Does a stack of three dielectric layers reflect at every angle up to 45°?

An infinite stack of period 1 has thicknesses d = 0.5, 0.2 and 0.3 and permittivities ε = 20, 8 and 12.5. Let ν be the period over the vacuum wavelength, and λ = (2πν)². Light that has angle θ in vacuum obeys −(p u′)′ = λ w u, with p = 1 and w = ε − sin²θ for TE waves, or p = 1/ε and w = 1 − sin²θ/ε for TM waves. The first gap runs from ν₁ to ν₂. Is any frequency in it for both polarizations and all θ ≤ 45°?

Bounds are rounded outwards (lower ones down, upper ones up). Percentages come from the printed numbers.

As θ grows w falls, so by min–max every edge rises, and only ν₂ at 0° and ν₁ at 45° matter. At 0° the two polarizations have the same bands, so start there with TE. The edges are the two lowest antiperiodic eigenvalues λⱼ = 1/xⱼ, and by Hadamard's theorem the period's transfer matrix has (2 + tr T)/4 = Π(1 − λxⱼ). A layer with r = d/p, m = wd and φ² = λrm multiplies (u, pu′) by [[cos φ, r sin φ/φ], [−λm sin φ/φ, cos φ]]. The running product T is a power series with exact rational coefficients, shown here cut short and rounded:

through layer | r | m | T₁₁ | T₁₂ | T₂₁ | T₂₂
1 | 0.5 | 10 | 1 − 2.5λ + 1.0417λ² | 0.5 − 0.41667λ | −10λ + 8.3333λ² | 1 − 2.5λ + 1.0417λ²
2 | 0.2 | 1.6 | 1 − 4.66λ + 3.2193λ² | 0.7 − 1.0073λ | −11.6λ + 14.019λ² | 1 − 3.46λ + 2.1553λ²
3 | 0.3 | 3.75 | 1 − 8.7025λ + 10.751λ² | 1 − 2.4953λ | −15.35λ + 38.722λ² | 1 − 6.6475λ + 8.4239λ²

The full, unrounded product has
(2 + tr T)/4 ≈ 1 − 3.8375 λ + 4.79382 λ² − 2.39036 λ³ + 0.637727 λ⁴ − 0.105789 λ⁵ + …

The xⱼ are the Green's operator's eigenvalues, all positive, and Newton's identities give its traces sₙ = Σ xⱼⁿ:
s₁ = Σr Σm/4 = 1×15.35/4 = 3.8375
s₂ ≈ 3.8375 s₁ − 4.79382 × 2 ≈ 5.13877
s₃ ≈ 3.8375 s₂ − 4.79382 s₁ + 2.39036 × 3 ≈ 8.49483
s₄ ≈ 3.8375 s₃ − 4.79382 s₂ + 2.39036 s₁ − 0.637727 × 4 ≈ 14.5867
s₅ ≈ 3.8375 s₄ − 4.79382 s₃ + 2.39036 s₂ − 0.637727 s₁ + 0.105789 × 5 ≈ 25.6190

Since x₁ ≤ s₁, ν₁ ≥ 0.0812 (Lyapunov, Krein). The ratio sₙ/sₙ₋₁ bounds x₁ from below, being a weighted mean of the xⱼ. Likewise the roots of (s₃ − xs₂)(s₅ − xs₄) = (s₄ − xs₃)² are Ritz values, and bound x₁ and x₂ from below. From these s₂ to s₅, x² − 2.7682x + 1.7375 ≈ 0, so x₁ ≥ 1.8062 and x₂ ≥ 0.961. Each leaves less of s₅ for the other: x₁⁵ + x₂⁵ ≤ s₅, with x₂ ≤ x₁, gives x₁ ≤ 1.9006 and x₂ ≤ 1.45. The exact traces confirm all four. Without rounding, in terms of ν = 1/(2π√x), and ending at other traces, against a true gap of about 0.024747 (uncertified, from the roots of 2 + tr T):

last trace | ν₁ | ν₂ | share of the gap proved
1 | ≥ 0.0812 | ≥ 0.114 | none
2 | [0.105, 0.138] | ≥ 0.125 | none
3 | [0.111, 0.124] | ≥ 0.126 | 8.08%
4 | [0.1138, 0.1211] | [0.128, 0.312] | 27.9%
5 | [0.1154, 0.1185] | [0.132, 0.163] | 54.6%
6 | [0.11646, 0.11692] | [0.1386, 0.1440] | 87.6%
7 | [0.116631, 0.116676] | [0.14095, 0.14173] | 98.1%
8 | [0.1166484, 0.1166525] | [0.14133, 0.14145] | 99.7%
9 | [0.1166499, 0.1166504] | [0.141388, 0.141404] | 99.96%

For TM at 45°:

through layer | r | m | T₁₁ | T₁₂ | T₂₁ | T₂₂
1 | 10 | 0.4875 | 1 − 2.4375λ + 0.99023λ² | 10 − 8.125λ | −0.4875λ + 0.39609λ² | 1 − 2.4375λ + 0.99023λ²
2 | 1.6 | 0.1875 | 1 − 3.3675λ + 2.0324λ² | 11.6 − 13.605λ | −0.675λ + 0.935625λ² | 1 − 4.4625λ + 2.9768λ²
3 | 3.75 | 0.288 | 1 − 6.4388λ + 7.8636λ² | 15.35 − 37.278λ | −0.963λ + 2.3218λ² | 1 − 8.3433λ + 9.9547λ²

The full, unrounded product has
(2 + tr T)/4 ≈ 1 − 3.6955125 λ + 4.45459 λ² − 2.14374 λ³ + 0.552054 λ⁴ − 0.0883997 λ⁵ + …

s₁ = Σr Σm/4 = 15.35×0.963/4 = 3.6955125
s₂ ≈ 3.6955125 s₁ − 4.45459 × 2 ≈ 4.74763
s₃ ≈ 3.6955125 s₂ − 4.45459 s₁ + 2.14374 × 3 ≈ 7.51415
s₄ ≈ 3.6955125 s₃ − 4.45459 s₂ + 2.14374 s₁ − 0.552054 × 4 ≈ 12.3339
s₅ ≈ 3.6955125 s₄ − 4.45459 s₃ + 2.14374 s₂ − 0.552054 s₁ + 0.0883997 × 5 ≈ 20.6872

From these s₂ to s₅, x² − 2.6435x + 1.5860 ≈ 0, so x₁ ≥ 1.7230 and x₂ ≥ 0.920. Then x₁ ≤ 1.8211 and x₂ ≤ 1.41. The exact traces confirm all four. Without rounding, in terms of ν = 1/(2π√x), and ending at other traces, against a true gap of about 0.024113:

last trace | ν₁ | ν₂ | share of the gap proved
1 | ≥ 0.0827 | ≥ 0.117 | none
2 | [0.107, 0.141] | ≥ 0.128 | none
3 | [0.113, 0.127] | ≥ 0.128 | 4.15%
4 | [0.1162, 0.1239] | [0.130, 0.324] | 25.3%
5 | [0.1179, 0.1213] | [0.134, 0.166] | 52.7%
6 | [0.11908, 0.11961] | [0.1405, 0.1462] | 86.6%
7 | [0.119279, 0.119332] | [0.14295, 0.14377] | 97.9%
8 | [0.1192995, 0.1193045] | [0.14335, 0.14347] | 99.7%
9 | [0.1193014, 0.1193019] | [0.143406, 0.143422] | 99.96%

So ν₁ at 45° lies in [0.1193014, 0.1193019] for TM, and nine traces likewise put it in [0.11826, 0.11827] for TE, against [0.141388, 0.141404] for ν₂ at 0°. Hence 0.1193019 < ν < 0.141388 is in the gap throughout, which is 89% of the gap proved at 0°.